Low levels of an ion with a frozen exponential core, bounded by tangent power laws

In the continuum in three dimensions, H = −½∇² + V(r) in atomic units, with V(r) = −3/r − 2(1/r + 3)e^(−6r). A level (n,ℓ) has n radial nodes and angular momentum ℓ. Bound (0,0), (0,1), (0,2), (1,1), (0,3), (2,0), (1,2) and (2,1), with errors relative to each level's binding energy.

Bounds are rounded outwards (lower ones down, upper ones up). Errors and gaps come from the printed numbers.

Here V′ = 3/r² + (2/r² + 12/r + 36)e^(−6r) is positive, and V″ = −6/r³ − 4(1 + 6r + 18r² + 54r³)e^(−6r)/r³. If V is a convex function of h(r), each tangent c + a h lies below V and bounds every level from below, by min–max. Concavity gives upper bounds. Any contact radius t is valid. The tables round the best t, and give the tangent's a and c, the level in the potential a h, and the bound that results. Errors are measured from the middle of the node count's intervals, in the last table.

For h = −1/r, rV″ + 2V′ = −216r e^(−6r) is negative, so V is concave in h. Then a = 3 + (2 + 12t + 36t²)e^(−6t) and c = (6 + 36t)e^(−6t). The Coulomb levels give E ≤ c − 0.5a²/N², with N = n + ℓ + 1. This is best where t³V′ = 3t + 2t(1 + 6t + 18t²)e^(−6t) equals N².
level | N | t | a | c | level of a h | upper | error
(0,0) | 1 | 0.21 | 4.7324 | 3.846 | −11.198 | −7.35 | 7.4%
(0,1) | 2 | 1.32 | 3.0293 | 0.0194 | −1.1471 | −1.127 | 4.3%
(0,2) | 3 | 3 | 3.000006 | 0.000002 | −0.500002 | −0.50000 | 0.11%
(1,1) | 3 | 3 | 3.000006 | 0.000002 | −0.500002 | −0.500 | 3.1%
(0,3) | 4 | 5.3 | 3.0000000 | 3×10⁻¹² | −0.28125000 | −0.2812499 | 0.0015%
(2,0) | 3 | 3 | 3.000006 | 0.000002 | −0.500002 | −0.500 | 13%
(1,2) | 4 | 5.3 | 3.00000 | 3×10⁻¹² | −0.281250 | −0.28124 | 0.11%
(2,1) | 4 | 5.3 | 3.0000 | 3×10⁻¹² | −0.28125 | −0.2812 | 2.4%

For h = −1/r^(3/2), rV″ + 5V′/2 = 1.5/r² + (1/r² + 6/r + 18 − 216r)e^(−6r) is positive, so V is convex in h. Then a = 2√t + 4√t (1 + 6t + 18t²)e^(−6t)/3 and c = (−2/(3t) + 2 + 24t)e^(−6t) − 1/t. By scaling, E ≥ c + 0.5ε(2a)⁴, where ε is a node-count bound for −∇² − 1/r^(3/2).
level | ε | t | a | c | level of a h | lower | error
(0,0) | −0.29863 | 0.145 | 1.2398 | −6.527 | −5.645 | −12.18 | 53%
(0,1) | −0.0026538 | 1.11 | 2.161 | −0.865 | −0.463 | −1.33 | 13%
(0,2) | −0.00019705 | 2.7 | 3.2864 | −0.3704 | −0.1839 | −0.555 | 11%
(1,1) | −0.00043492 | 2.1 | 2.899 | −0.4760 | −0.2457 | −0.722 | 40%
(0,3) | −0.000032362 | 4.9 | 4.4272 | −0.2041 | −0.0995 | −0.304 | 8.1%
(2,0) | −0.0014003 | 1.4 | 2.3823 | −0.7064 | −0.3608 | −1.068 | 86%
(1,2) | −0.000055882 | 4.1 | 4.0497 | −0.2439 | −0.1202 | −0.365 | 30%
(2,1) | −0.00011355 | 3.3 | 3.6332 | −0.3030 | −0.1583 | −0.462 | 60%

From below, V ≥ −5/r gives E ≥ −12.5/N²: −12.50 for (0,0), −3.13 for (0,1), −1.389 for (0,2), −1.389 for (1,1), −0.782 for (0,3), −1.389 for (2,0), −0.782 for (1,2) and −0.782 for (2,1).

A validated node count gives the true levels. They are shown with the gap between the best bounds above, the uncertified mean radius, and the local power 1 + rV″/V′ there:
level | E between | envelope gap | ⟨r⟩ | power
(0,0) | −7.936 and −7.935 | 61% | 0.329 | −1.24
(0,1) | −1.1772 and −1.1771 | 17% | 1.57 | −1.02
(0,2) | −0.500546 and −0.500545 | 11% | 3.49 | −1.00
(1,1) | −0.5163 and −0.5162 | 43% | 4.02 | −1.00
(0,3) | −0.2812541 and −0.2812540 | 8.1% | 6.00 | −1.00
(2,0) | −0.5743 and −0.5742 | 99% | 3.93 | −1.00
(1,2) | −0.281559 and −0.281558 | 30% | 6.99 | −1.00
(2,1) | −0.28819 and −0.28818 | 63% | 7.47 | −1.00

Of the seven steps between these levels in order of energy, the envelopes prove (0,0) < (0,1), (0,1) < (2,0) and (0,2) < (2,1). Concavity in −1/r itself (Baumgartner–Grosse–Martin) puts (1,1) below (0,2), (2,0) below (1,1), (1,2) below (0,3) and (2,1) below (1,2), in fact by 0.016, 0.058, 0.00030 and 0.0066.